Moment bounds for a linear bridge between formally t₂g⁴ and t₂g⁵ ions

The cluster has eight orbitals and 13 electrons, with model parameters in eV:
- ion A: orbitals xz, yz and xy at ε = −5.4, with xz and yz raised by 0.5; U = 4, J = 0.8
- ligand L: orbitals x and y at ε = 0; no interaction
- ion B: orbitals xz, yz and xy at ε = −6, with xz and yz raised by 0.5; U = 4, J = 0.8
Each atom has Σ εᵢnᵢ + U Σ nᵢ↑nᵢ↓, plus Kanamori's (U − 5J/2)nᵢnⱼ − 2J Sᵢ·Sⱼ + J(c†ᵢ↑c†ᵢ↓cⱼ↓cⱼ↑ + h.c.) for each pair of its orbitals. The hopping −t Σσ (c†ᵢσ cⱼσ + h.c.) has t = 0.7 for A(xz)–L(x), A(yz)–L(y), B(xz)–L(x) and B(yz)–L(y).

E(S) is this finite model's lowest energy with total spin S, measured from −11.5 eV, the rounded minimum without hopping. Do high-degree operators on single atoms or bilinears between atoms give the better lower bound?

Bounds are rounded outwards (lower ones down, upper ones up). Gaps and percentages come from the printed numbers.

Writing n(s) for n electrons with spin s, the interacting atoms have these lowest energies at and near their fillings:
- A: 3(1/2) at −8.143; 3(3/2) at −10.4; 4(0) at −5.4; 4(1) at −7; 5(1/2) at −1.5
- B: 4(0) at −7.8; 4(1) at −9.4; 5(1/2) at −4.5; 6(0) at 2

Without hopping, a lowest state has 4(1) on A, 4(0) on L and 5(1/2) on B, at −7 − 4.5. With it, numerical eigenvectors give E(1/2) ≤ −0.2621 and E(3/2) ≤ −0.2598. For certified lower bounds we minimize ⟨H⟩ over symmetric moments that make ⟨X†Y⟩ positive semidefinite for X and Y in one list for the whole cluster, in a state annihilated by Σnᵢ − 13, by the total Sᶻ − S and S⁺, and by operators that lead to an impossible sector. The list always has 1, c, c† and the bilinears within each atom.

One route adds the bilinears between atoms, which gives the D, Q and G conditions. The other makes each interacting atom's density matrix positive, and adds the spin-½ parts of its cubic operators c†cc and quintic ones c†c†ccc, with adjoints, in which just one orbital, a hopping one, appears an odd number of times. For example, with A's orbitals numbered in order, the commutator of c₁↑ with that atom's energy is −4.9c₁↑ + 4n₁↓c₁↑ + 1.6n₂↑c₁↑ + 2.4n₂↓c₁↑ − 0.8S⁻₂c₁↓ + 0.8c†₁↓c₂↓c₂↑ + 1.6n₃↑c₁↑ + 2.4n₃↓c₁↑ − 0.8S⁻₃c₁↓ + 0.8c†₁↓c₃↓c₃↑. Spin dressing adds Sᶻc↑ + S⁻c↓, with an ion's spin and another atom's hopping electron.

constraints | moments for each S | seconds | E(1/2) ≥ | E(3/2) ≥ | gap/|E(1/2)|
atomic density matrices | 232, 232 | 0.9 | −0.496 | −0.2827 | 89%
those + cubic | 386, 386 | 1.7 | −0.3125 | −0.2759 | 19%
those + cubic + quintic | 1792, 1792 | 63 | −0.3038 | −0.2758 | 16%
DQG | 366, 366 | 0.9 | −0.411 | −0.2634 | 57%
DQG + atomic density matrices | 442, 442 | 3.3 | −0.2654 | −0.2600 | 1.3%
both routes | 1946, 1946 | 88 | −0.2642 | −0.2599 | 0.80%
both + spin dressing | 2312, 2312 | 158 | −0.2640 | −0.2599 | 0.72%

For the doublet, which hopping takes down to −0.262 eV, DQG leaves 3.6 times the gap that the atomic route does. The trial states put the quartet 2.3 meV above the doublet, and the table proves at least 2.2 meV. These are some uncertified optimal moments for S = 1/2, each rounded on its own, where a hop is Σσ (c†c + h.c.).

mean of | first row | with cubic | DQG | last row | trial state, symmetrized
electrons in A(xz) | 1.046 | 1.058 | 1.169 | 1.023 | 1.021
electrons in A(xy) | 2.000 | 2.000 | 2.000 | 2.000 | 2.000
electrons in L(x) | 1.956 | 1.968 | 1.978 | 1.976 | 1.977
electrons in B(xz) | 1.499 | 1.475 | 1.353 | 1.501 | 1.502
electrons in B(xy) | 2.000 | 2.000 | 2.000 | 2.000 | 2.000
spin squared on A | 1.886 | 1.851 | 1.526 | 1.941 | 1.946
spin squared on B | 0.753 | 0.813 | 1.068 | 0.748 | 0.745
hop A(xz)–L(x) | 0.409 | 0.304 | 0.210 | 0.266 | 0.262
hop L(x)–B(xz) | 0.295 | 0.200 | 0.168 | 0.127 | 0.125
spin product of A and B | −0.926 | −0.938 | −0.917 | −0.967 | −0.968

Scaling every hopping changes the comparison as follows.

S | factor | E(S) ≤ | with cubic | gap | DQG | gap
1/2 | 0.25 | −0.0158 | −0.0170 | 7.6% | −0.172 | 989%
1/2 | 0.5 | −0.0639 | −0.0701 | 9.7% | −0.219 | 243%
1/2 | 2 | −1.1396 | −1.469 | 29% | −1.281 | 12%
1/2 | 4 | −4.8960 | −5.399 | 10% | −4.9508 | 1.1%
3/2 | 0.25 | −0.01587 | −0.01664 | 4.9% | −0.0280 | 76%
3/2 | 0.5 | −0.0638 | −0.0676 | 6.0% | −0.0737 | 16%
3/2 | 2 | −1.0660 | −1.1235 | 5.4% | −1.0673 | 0.12%
3/2 | 4 | −3.8134 | −3.957 | 3.8% | −3.8165 | 0.081%